Lower bounds from smaller clusters, for charges (+1, −1, +2, −1, −1) of masses (10, 3, 2, 2, 1) in a plane

Five point charges move in a continuous plane, with H = Σ pᵢ²/2mᵢ + Σᵢ<ⱼ qᵢqⱼ/rᵢⱼ and ħ = 1. Particles 1 to 5 have charges +1, −1, +2, −1, −1 and masses 10, 3, 2, 2, 1. E is the bottom of the spectrum, at zero total momentum. Labels such as 12 name groups of particles. Bound E by splitting H.

Bounds are rounded outwards (lower ones down, upper ones up). Gaps, and percentages of them, come from the printed numbers.

If H is split into pieces, E is at least the sum of their ground energies. An attraction −g/r with kinetic energy νk²/2, where the momentum k is conjugate to the separation, has the ground energy −2g²/ν. An isolated pair has ν = 1/mᵢ + 1/mⱼ:
attracting pairs | g | ν | energy alone
12 | 1 | 13/30 | −60/13
14 | 1 | 0.6 | −10/3
15 | 1 | 1.1 | −20/11
23 | 2 | 5/6 | −9.6
34 | 2 | 1 | −8
35 | 2 | 1.5 | −16/3

Drop the repulsions (13, 24, 25, 45) and divide each particle's kinetic energy equally among its attractions. Rounded down, the pairs get ν₁₂ = 0.2; ν₁₄ = 0.2833; ν₁₅ = 8/15; ν₂₃ = 1/3; ν₃₄ = 5/12; ν₃₅ = 2/3, so E ≥ −2[1/0.2 + 1/0.2833 + 1/(8/15) + 4/(1/3) + 4/(5/12) + 4/(2/3)] ≥ −76.010. Better, particle 1 gives 0.57 to 12 and 0.43 to 14; 2 gives 0.55 to 12 and 0.45 to 23; 3 gives 0.65 to 23 and 0.35 to 34; 4 gives 0.39 to 14 and 0.61 to 34; 5 gives 0.33 to 15 and 0.67 to 35. Then ν₁₂ = 0.2403; ν₁₄ = 0.238; ν₁₅ = 0.33; ν₂₃ = 0.475; ν₃₄ = 0.48; ν₃₅ = 0.67, and E ≥ −2[1/0.2403 + 1/0.238 + 1/0.33 + 4/0.475 + 4/0.48 + 4/0.67] ≥ −68.236.

At zero total momentum p₁ can be eliminated, and any combination Σcₙpₙ with cⱼ − cᵢ = 1 (and c₁ = 0) is conjugate to the separation of i and j. A semidefinite program picks
k₁₂ = p₂ + 0.519p₃ + 0.33p₄ + 0.335p₅, ν₁₂ = 0.289
k₁₄ = 0.246p₂ + 0.399p₃ + p₄ + 0.256p₅, ν₁₄ = 0.335
k₁₅ = 0.126p₂ + 0.201p₃ + 0.13p₄ + p₅, ν₁₅ = 0.471
k₂₃ = −0.398p₂ + 0.602p₃ + 0.17p₄ + 0.164p₅, ν₂₃ = 0.636
k₃₄ = −0.124p₂ − 0.468p₃ + 0.532p₄ − 0.125p₅, ν₃₄ = 0.713
k₃₅ = −0.065p₂ − 0.252p₃ − 0.068p₄ + 0.748p₅, ν₃₅ = 0.974
To three decimals, Σνk² is 0.433p₂² + 0.599p₃² + 0.599p₄² + 1.099p₅² + 0.199p₂·p₃ + 0.199p₂·p₄ + 0.199p₂·p₅ + 0.199p₃·p₄ + 0.2p₃·p₅ + 0.199p₄·p₅, and twice the kinetic energy is 0.433p₂² + 0.6p₃² + 0.6p₄² + 1.1p₅² + 0.2p₂·p₃ + 0.2p₂·p₄ + 0.2p₂·p₅ + 0.2p₃·p₄ + 0.2p₃·p₅ + 0.2p₄·p₅. Unrounded, the latter minus the former is positive semidefinite. So E ≥ −2[1/0.289 + 1/0.335 + 1/0.471 + 4/0.636 + 4/0.713 + 4/0.974] ≥ −49.150.

A triple can also keep part of a repulsion. Each takes a positive part of the kinetic form, which fixes its three ν (rounded here, with their shares of the isolated values; the rest of each is spent in triples that lack that pair). Its energy is at least inf (hφ)/φ for its Hamiltonian h and any φ > 0 (Barta). Here log φ is a polynomial of 255 terms in compactified distances, and Bernstein expansions verify the infimum. With optimized shares:
124: potential −0.05/r₁₂ − 0.07/r₁₄ + 0.08/r₂₄, with ν₁₂ = 0.01687 (3.9%), ν₁₄ = 0.03174 (5.3%), ν₂₄ = 0.00534 (0.64%). Its pair 14 alone would have −0.3088, and the triple is above −0.3142.
125: potential −0.14/r₁₂ − 0.26/r₁₅ + 0.22/r₂₅, with ν₁₂ = 0.05205 (12%), ν₁₅ = 0.14998 (14%), ν₂₅ = 0.05539 (4.2%). Its pair 15 alone would have −0.9015, and the triple is above −0.9177.
145: potential −0.22/r₁₄ − 0.35/r₁₅ + 0.32/r₄₅, with ν₁₄ = 0.09194 (15%), ν₁₅ = 0.20128 (18%), ν₄₅ = 0.08081 (5.4%). Its pair 15 alone would have −1.217, and the triple is above −1.2393.
123: potential −0.81/r₁₂ − 0.84/r₂₃ + 1.04/r₁₃, with ν₁₂ = 0.3083 (71%), ν₂₃ = 0.3278 (39%), ν₁₃ = 0.0463 (7.7%). Its pair 23 alone would have −4.305, and the triple is above −4.5927.
234: potential −0.66/r₂₃ − 0.84/r₃₄ + 0.92/r₂₄, with ν₂₃ = 0.2576 (31%), ν₃₄ = 0.3692 (37%), ν₂₄ = 0.0642 (7.7%). Its pair 34 alone would have −3.822, and the triple is above −3.8978.
235: potential −0.5/r₂₃ − 0.92/r₃₅ + 0.78/r₂₅, with ν₂₃ = 0.1933 (23%), ν₃₅ = 0.5408 (36%), ν₂₅ = 0.1854 (14%). Its pair 35 alone would have −3.130, and the triple is above −3.1896.
345: potential −0.46/r₃₄ − 0.72/r₃₅ + 0.68/r₄₅, with ν₃₄ = 0.1924 (19%), ν₃₅ = 0.4156 (28%), ν₄₅ = 0.1536 (10%). Its pair 35 alone would have −2.495, and the triple is above −2.5402.
134: potential −0.71/r₁₄ − 0.7/r₃₄ + 0.74/r₁₃, with ν₁₄ = 0.3565 (59%), ν₃₄ = 0.3550 (36%), ν₁₃ = 0.0279 (4.7%). Its pair 14 alone would have −2.828, and the triple is above −3.4465.
135: potential −0.39/r₁₅ − 0.36/r₃₅ + 0.22/r₁₃, with ν₁₅ = 0.3471 (32%), ν₃₅ = 0.3422 (23%), ν₁₃ = 0.0097 (1.6%). Its pair 15 alone would have −0.8764, and the triple is above −1.4400.
So E ≥ −0.3142 − 0.9177 − 1.2393 − 4.5927 − 3.8978 − 3.1896 − 2.5402 − 3.4465 − 1.4400 ≥ −21.578.

From above, 300 correlated Gaussians give E ≤ −16.706, in ball arithmetic. Relative to that energy:
pieces | E ≥ | gap | seconds
pairs, equal shares | −76.010 | 355% | –
pairs, tuned shares | −68.236 | 308% | –
pairs, mixed momenta | −49.150 | 194% | 0.05
triples | −21.578 | 29% | 700
Thus −21.578 ≤ E ≤ −16.706, from the row for triples. Triples close 85% of the gap that pairs leave.

The rest is uncertified. The triples' own trial energies add up to −21.294, so up to about 5.8% of their gap comes from bounding them, and the rest from the splitting. With the repulsions dropped, the best triples would give about −46.8. In the Gaussian state the repulsion is 6.60 (13), 4.02 (24), 2.88 (25) and 2.69 (45), or 50% of the pairs' gap of 32.444. Each triple's mean in that state exceeds its bound. The last column is the loss, relative to |E|, of the best splitting without that triple and its copies.
triple | mean | excess, over all copies | loss without it
124 | −0.1391 | 0.1751 | under 0.5%
125 | −0.5378 | 0.3799 | under 0.5%
145 | −0.6929 | 0.5464 | 0.66%
123 | −4.0130 | 0.5797 | 13%
234 | −2.9435 | 0.9543 | 13%
235 | −2.5033 | 0.6863 | 6.8%
345 | −1.8752 | 0.6650 | 4.5%
134 | −2.9008 | 0.5457 | 7.7%
135 | −1.1012 | 0.3388 | 0.97%

The relaxations' optimal ⟨1/r⟩, beside the Gaussian state's:
pairs | coupling | pairs' optimum | triples' optimum | Gaussians
12 | −1 | 13.8 | 7.5 | 5.79
13 | +2 | dropped | 2.9 | 3.30
14 | −1 | 11.9 | 6.4 | 5.01
15 | −1 | 8.49 | 4.7 | 3.34
23 | −2 | 12.6 | 7.2 | 7.68
24 | +1 | dropped | 2.6 | 4.02
25 | +1 | dropped | 2.1 | 2.88
34 | −2 | 11.2 | 6.4 | 6.28
35 | −2 | 8.21 | 4.7 | 3.76
45 | +1 | dropped | 1.9 | 2.69